A moment bootstrap for the extended Hubbard model on the honeycomb lattice at n = 1

Spin-½ electrons move on an infinite two-dimensional lattice with sites A and B in each cell. Each cell's bonds, with the far end's cell offset in brackets, are A–B, B–A(1,0), B–A(0,1). Each site has three bonds.

  H = Σ_bonds [−t T_ij + V q_i q_j] + Σ_sites (U/2) q_i²,

with T_ij = Σ_σ (c†_iσ c_jσ + h.c.) and q_i = n_i − 1. Here t = 1, V = 3 and U = 4. There is n = 1 electron per site, and e is the ground-state energy per site. Which families of operators raise the lower bound on e most?

Bounds on e are rounded outwards (lower ones down, upper ones up), and a tiny safety margin can shift even round values. Gaps and percentages come from the rounded bounds.

For any operators O_a, the matrix ⟨O_a† O_b⟩ is positive semidefinite. The expectation values (moments) of a ground state averaged over the symmetries of H, particle–hole included, obey this. So the least energy of all symmetric moments that do, and that have the given density, is a lower bound, which a sum of squares certifies. Sites are named by position, so B10 is site B of cell (1,0). The equation of motion
  [c↑(A11), H] = −[c↑(B01) + c↑(B10) + c↑(B11)] + 4(n↓(A11) − ½) c↑(A11) + 3 [q(B01) + q(B10) + q(B11)] c↑(A11)
suggests which O to try.

Positive density matrices on single bonds, kept throughout, give e ≥ −4.5001. At that optimum the amplitudes g = ⟨c†_i↑ c_j↑⟩ around a site have Σg² = 3 × 0.4615² ≈ 0.639, above Pauli's limit ⟨n↑⟩(1 − ⟨n↑⟩) = 0.500 × 0.500 ≈ 0.250. Operators are taken from windows: those of radius 0 to 3, counted in bonds, around the sites A00 B00 A01 hold 3, 8, 17 and 28 sites. Taking as O every c_i and c†_i in the largest window gives −3.8987. That optimum has Σg² = 3 × 0.2647² ≈ 0.210. The site is empty, spin up, spin down or doubly occupied with probabilities 0.462, 0.038, 0.038 and 0.462, for which Cauchy–Schwarz allows 0.038(√0.462 + √0.462)² ≈ 0.070, so no state has these moments. Adding b_iσ = (2n_i,−σ − 1)c_iσ gives −3.3146. With windows of radius 0, 1, 2 and 3 this bound is −3.7123, −3.3322, −3.3177 and −3.3146.

Upper bounds come from trial states. Uncorrelated sites, filled at random so as to minimize just the on-site terms, have energy 0. A Hartree–Fock state (densities that differ by up to 1.90 on equivalent sites) gives e ≤ −2.7672. Separate strips holding 11/12 of the bonds, in matrix-product states of bond dimension 50, give e ≤ −2.7346. A gap is the distance from a lower bound to −2.7672, relative to the energy 2.7672 gained over the uncorrelated sites.

Each round now tries every remaining family and keeps the best. One-site operators fill the window of radius 3, and the others that of radius 2, which has 19 bonds. Here a pair i, j is a bond; a triple i, j, k is any three connected sites; l is two bonds from i; S is the spin. Adjoints and all spin components are included. The 4-site ρ is the density matrix of the sites A00 B00 A01 A10. A ground state also has ⟨[H, O]⟩ = 0, which is tried for number-conserving O of low degree whose equation needs no new moments. Trials above a size limit were skipped. Each entry is the rise of the rounded lower bound, in percent of the distance 0.5474 from −3.3146 to the upper bound, and 0 stands for anything under 0.05.
family | new moments at first | round 1 | round 2 | round 3 | round 4 | round 5
{n_i, n_i², S_i, c†_i c_j} | 125 | 72.5 | 4.2 | kept | kept | kept
{c_i c_i, c_i c_j} | 45 | 0 | 0 | 0 | 0 | 0
q_i c_j | 62 | 82.9 | 1.4 | 0.4 | kept | kept
S_i c_j | 84 | 18.2 | 0.4 | 0 | 0.2 | 0.2
c†_i c_j c_j | 62 | 10.0 | 0 | 0 | 0.2 | kept
S_i S_j | 41 | 0 | 0 | 0 | 0 | 0
S_i b_j | 84 | 18.2 | 0 | 0 | 0 | 0.1
c†_i c_j c_k | 716 | 4.9 | 0 | 0 | not tried | not tried
c†_i c_l | 158 | 0 | 0 | 0.3 | 0.2 | 0.1
c_i c_l | 82 | 0 | 0 | 0 | 0 | 0
S_i c_l | 186 | 1.3 | 0 | 0 | 0 | 0.1
4-site ρ | 105 | 92.6 | kept | kept | kept | kept
⟨[H, O]⟩ = 0 | 0 | no equations | 0 | 0 | 0 | 0
Most of what q_i c_j offered in round 1 is also supplied by 4-site ρ. Most of what {n_i, n_i², S_i, c†_i c_j} offered in round 1 is also supplied by 4-site ρ.

In the ladder each row adds to those above it. The last columns are some uncertified means at one optimum. Sums and limits use their unrounded values.
added | moments | largest matrix | seconds for this solve alone | lower bound | gap | q_i² | T_ij | q_i q_j | S_i·S_j | Σg² | its Cauchy–Schwarz limit
bonds only | 7 | 4 | <0.1 | −4.5001 | 63% | 0.692 | 1.846 | −0.692 | −0.231 | 0.639 | 0.213
c_i | 16 | 28 | <0.1 | −3.8987 | 41% | 0.924 | 1.059 | −0.924 | −0.057 | 0.210 | 0.070
b_i | 37 | 56 | <0.1 | −3.3146 | 20% | 0.823 | 0.838 | −0.823 | −0.084 | 0.132 | 0.146
4-site ρ | 142 | 56 | 0.1 | −2.8077 | 1.5% | 0.929 | 0.447 | −0.888 | −0.019 | 0.037 | 0.066
{n_i, n_i², S_i, c†_i c_j} | 260 | 95 | 0.4 | −2.7847 | 0.63% | 0.945 | 0.388 | −0.910 | −0.014 | 0.028 | 0.052
q_i c_j | 318 | 95 | 0.5 | −2.7824 | 0.55% | 0.947 | 0.381 | −0.912 | −0.013 | 0.027 | 0.050
c†_i c_j c_j | 408 | 132 | 1 | −2.7811 | 0.50% | 0.947 | 0.379 | −0.913 | −0.013 | 0.027 | 0.050
S_i c_j | 552 | 170 | 2 | −2.7801 | 0.47% | 0.947 | 0.377 | −0.913 | −0.013 | 0.027 | 0.050
A spin with three neighbours has Σ_j S_i·S_j ≥ −1.25. In the row 'b_i', a site holds a spin with probability 0.177, which allows −0.221, yet the sum is −0.251. The later rows respect this to 0.01.

From the bound −2.7801 after round 5, leaving out 4-site ρ costs 0.0137; c_i costs 0.0046; {n_i, n_i², S_i, c†_i c_j} costs 0.0037; q_i c_j costs 0.0031; c†_i c_j c_j costs 0.0013; b_i costs 0.0012; S_i c_j costs 0.0010.

The gap 0.0129 of the best bound splits among the terms of H by the difference of their uncertified means:
term | coefficient per site | mean in the bound | in the best trial state | part of the gap
q_i² | 2 | 0.94736 | 0.95345 | 0.0122
T_ij | −1.5 | 0.37689 | 0.34956 | 0.0410
q_i q_j | 4.5 | −0.91321 | −0.92217 | −0.0403

Result: −2.7801 ≤ e ≤ −2.7672, a gap of 0.47%.